Making a bootstrap see the offset charge of a Cooper-pair box with Josephson energy −2 cos φ + 2 cos 2φ

An island has H = 4(n − g)² + V in units of e²/2C, with V = −2 cos φ + 2 cos 2φ and offset charge g = 0.1. The phase has period 2π, and n = −i d/dφ counts Cooper pairs, with no cut-off. Bound the ground energy E₀.

Bounds, including those on the charging energy, ε and the shift, are rounded outwards (lower ones down, upper ones up). Gaps and percentages come from the printed numbers.

The charging energy is 4n² − 0.8n + 0.04. With u = exp(iφ), n − g has the same commutators as n, so squares alone can't prove more than the ground energy at g = 0. But charges are integers, which makes P = n(n − 1) nonnegative.

Subtracting
  0.1n(n − 1)
leaves the charging energy 3.9n² − 0.7n + 0.04, which is at least 0.0085 for all real n. Its offset can only raise the energy, so E₀ ≥ 0.0085 + min ε, where ε is the local energy of any exp F under 3.9n² + V. Take
  F = 0.3 cos φ − 0.11 cos 2φ
  ∂F = −0.3 sin φ + 0.22 sin 2φ
  ε = −0.26988 − 0.5726 cos φ + 0.4595 cos 2φ − 0.2574 cos 3φ + 0.09438 cos 4φ
A sum of squares proves ε ≥ −0.66, so E₀ ≥ −0.6515. On the charge states −1, 0, 1, 2,
  H = [4.84, −1, 1, 0; −1, 0.04, −1, 1; 1, −1, 3.24, −1; 0, 1, −1, 14.44],
and the vector (0.15, 1, 0.22, −0.05) gives E₀ ≤ −0.382.

Level L imposes ⟨O†O⟩ ≥ 0 on products of up to L of V's exponentials, or up to L − 1 and one charge, and ⟨O†PO⟩ ≥ 0 on products of up to L − 1. The duals are checked exactly. The gap is the distance to the best upper bound, relative to the shift E₀(g) − E₀(0) ≈ 0.0287.

L | free moments | lower bound without P | with P | gap | seconds
1 | 8 | −0.609 | −0.608 | 6.4 | 0.02
2 | 20 | −0.4555 | −0.4294 | 0.22 | 0.03
3 | 32 | −0.451711 | −0.423075 | 0.0022 | 0.05
4 | 44 | −0.45167629 | −0.42301189 | 1.7×10⁻⁵ | 0.1
5 | 56 | −0.451676029 | −0.423011414 | 1.7×10⁻⁷ | 0.3

A trial state with |n| ≤ 30 gives E₀ ≤ −0.423011409. At g = 0, the last bound without P and a similar trial state put E₀(0) in [−0.451676029, −0.451676027], so the shift lies in [0.028664613, 0.028664620]. At level 2 the heaviest term with P is about 0.70 O†PO, with O ≈ 1 + 0.1u − 0.1u⁻¹ + 0.1u⁻², rounded to tenths and without any smaller terms.

kept at level 3 (selected cases) | lower bound | part of the full gain
no P | −0.45172 | 0%
only ⟨P⟩ ≥ 0 | −0.45099 | 2.5%
⟨O†PO⟩ with up to one exponential | −0.42471 | 94.3%
everything | −0.42308 | 100%

The last optimum without P has ⟨n⟩ = g and ⟨n(n − 1)⟩ = −0.013, which no integer charge allows.

As the offset varies:

g | E₀, from level 3 and a trial state
0.2 | [−0.340994, −0.340903]
0.3 | [−0.220159, −0.220064]
0.4 | [−0.096988, −0.096971]
0.5 | [−0.0401596, −0.0401582]